Five strictly correlated dipoles in a dome-shaped dot with a Gaussian core

In the continuous plane, five dipoles have a density ρ that is the sum of a part ∝ exp(−r²), holding 1, and a part ∝ (1 − r²/100)² for r < 10, holding 4. Pairs at distance d repel with w = 1/d³. V is the least mean repulsion of any plan, a joint distribution of the 5 positions with density ρ.

Bounds on V are rounded outwards (lower ones down, upper ones up), and percentages come from the printed numbers unless stated otherwise.

A first bound uses only ∫r²ρ = 1·1 + 4·25 = 101. As Σ_{i<j} d² = 5Σ|r_i|² − |Σr_i|², the mean d² of the 10 pairs is at most (1/2)·101 = 50.5, and since w is falling and convex in d², V is at least 10 times w at that d²: V ≥ 0.0278.

Upper bounds. The mean number N(r) within r is 1, 2, … at r = 1.28, 3.02, 4.54, 6.08. Cut ρ into 2000 thin annuli of equal weight, deal them into 400 equally likely configurations, optimize each one's angles and rotate it at random. Placing dipoles at N(r) = t, 1 + t, 2 + t, … for 0 < t < 1 gives V ≤ 0.131180, the zigzag t, 2 − t, 2 + t, 4 − t, 4 + t gives 0.095473, and annealing the deal gives 0.095222 (4 s).

Lower bounds. Suppose w ≥ g = u(r) + u(r′) + Σ_{l≤L} K_l(r, r′) cos lθ at all radii and mutual angles θ, where each kernel K_l is positive semidefinite. Summed over all pairs and self-pairs, its term is a sum of squared multipole moments, which average at least those of ρ (zero for l > 0). So V ≥ 4∫ρu + ½∬ρρK₀ − ½Σ∫ρK_l(r, r). A semidefinite program finds g in 18 radial splines, and interval arithmetic checks it everywhere, lowering it slightly where needed. Gaps to the best plan are relative to its repulsion:
L | unknowns | V ≥ | gap | time | g at r = r′ = 3.8
0 | 171 | 0.071639 | 25% | 4 s | 0.00228
1 | 342 | 0.093345 | 2.0% | 6 s | 0.00557 + 0.00421 cos θ
2 | 513 | 0.095028 | 0.20% | 7 s | 0.00756 + 0.00680 cos θ + 0.00143 cos 2θ
3 | 684 | 0.095050 | 0.18% | 6 s | 0.00762 + 0.00687 cos θ + 0.00149 cos 2θ + 0.00001 cos 3θ
4 | 855 | 0.095051 | 0.18% | 8 s | 0.00760 + 0.00685 cos θ + 0.00148 cos 2θ + 0.00002 cos 3θ
Terms of g under 0.000005 in size are left out.

So 0.095051 ≤ V ≤ 0.095222. What follows is uncertified. In the best plan, multipole fluctuations account for 11% of the unrounded gap (l = 0), 16% (l = 1), 12% (l = 2) and 3% (l = 3). The rest is any other l, w − g on the plan's pairs, and discretization.

The bound's derivative approximates the Kantorovich potential v = δV/δρ; a trap −v would balance the repulsion. The last three columns are averages over the best plan, for a dipole at r and for the count within r:
r | N(r) | ρ | v − v(7.9) | outward force | distance to nearest neighbour | count's variance
0.44 | 0.20 | 0.30 | 0.187 | 0.036 | 3.1 | 0.16
0.85 | 0.60 | 0.19 | 0.168 | 0.052 | 2.8 | 0.24
1.4 | 1.09 | 0.082 | 0.132 | 0.071 | 2.6 | 0.08
2.2 | 1.55 | 0.037 | 0.0833 | 0.051 | 2.9 | 0.25
3.1 | 2.05 | 0.031 | 0.0469 | 0.031 | 3.3 | 0.12
3.8 | 2.49 | 0.028 | 0.0299 | 0.019 | 3.8 | 0.32
4.5 | 2.97 | 0.024 | 0.0192 | 0.012 | 4.6 | 0.33
5.2 | 3.45 | 0.020 | 0.0123 | 0.0079 | 5.2 | 0.25
6 | 3.95 | 0.016 | 0.00707 | 0.0053 | 5.7 | 0.07
6.8 | 4.38 | 0.011 | 0.00345 | 0.0038 | 6.3 | 0.23
7.9 | 4.79 | 0.0054 | 0 | 0.0025 | 6.8 | 0.17

How closely the rounded series for g follow w at r = r′ = 3.8:
θ | w | L = 1 | L = 2 | L = 4
15° | 1.02439 | 0.00964 | 0.01537 | 0.01551
30° | 0.13139 | 0.00922 | 0.01416 | 0.01427
45° | 0.04065 | 0.00855 | 0.01237 | 0.01243
60° | 0.01822 | 0.00768 | 0.01025 | 0.01027
75° | 0.01010 | 0.00666 | 0.00808 | 0.00808
90° | 0.00644 | 0.00557 | 0.00613 | 0.00612
105° | 0.00456 | 0.00448 | 0.00456 | 0.00456
120° | 0.00351 | 0.00347 | 0.00345 | 0.00346
150° | 0.00253 | 0.00192 | 0.00239 | 0.00241
180° | 0.00228 | 0.00136 | 0.00219 | 0.00221

Each program's dual is a relaxed pair distribution. In any plan 5 + 2⟨Σ_{i<j} cos lθ⟩ is a mean square, but these distributions need to keep it nonnegative only for l ≤ L:
l | L = 1 | L = 2 | L = 4 | plan
1 | 0.5 | 1.0 | 1.0 | 1.3
2 | −7 | 1.3 | 1.3 | 1.0
3 | 11 | 0.7 | 1.7 | 1.3
4 | 11 | 18 | 19 | 20
5 | −2.4 | −0.1 | 0.4 | 2.5
6 | 9 | 4 | 2.7 | 1.9

Some of the plan's configurations, as radii and angles from the outermost, with their repulsion before rounding:
6.6 at 0°, 4.1 at 81°, 4.0 at 279°, 2.8 at 180°, 0.31 at 2°: repulsion 0.0908
6.3 at 0°, 5.8 at 85°, 3.3 at 272°, 2.5 at 172°, 0.55 at 21°: repulsion 0.0957
7.0 at 0°, 5.5 at 87°, 3.7 at 273°, 2.1 at 175°, 0.75 at 9°: repulsion 0.0949
7.4 at 0°, 5.3 at 89°, 4.3 at 270°, 1.7 at 176°, 0.95 at 2°: repulsion 0.0950
8.2 at 0°, 4.9 at 92°, 4.6 at 268°, 1.4 at 179°, 1.2 at 0°: repulsion 0.0993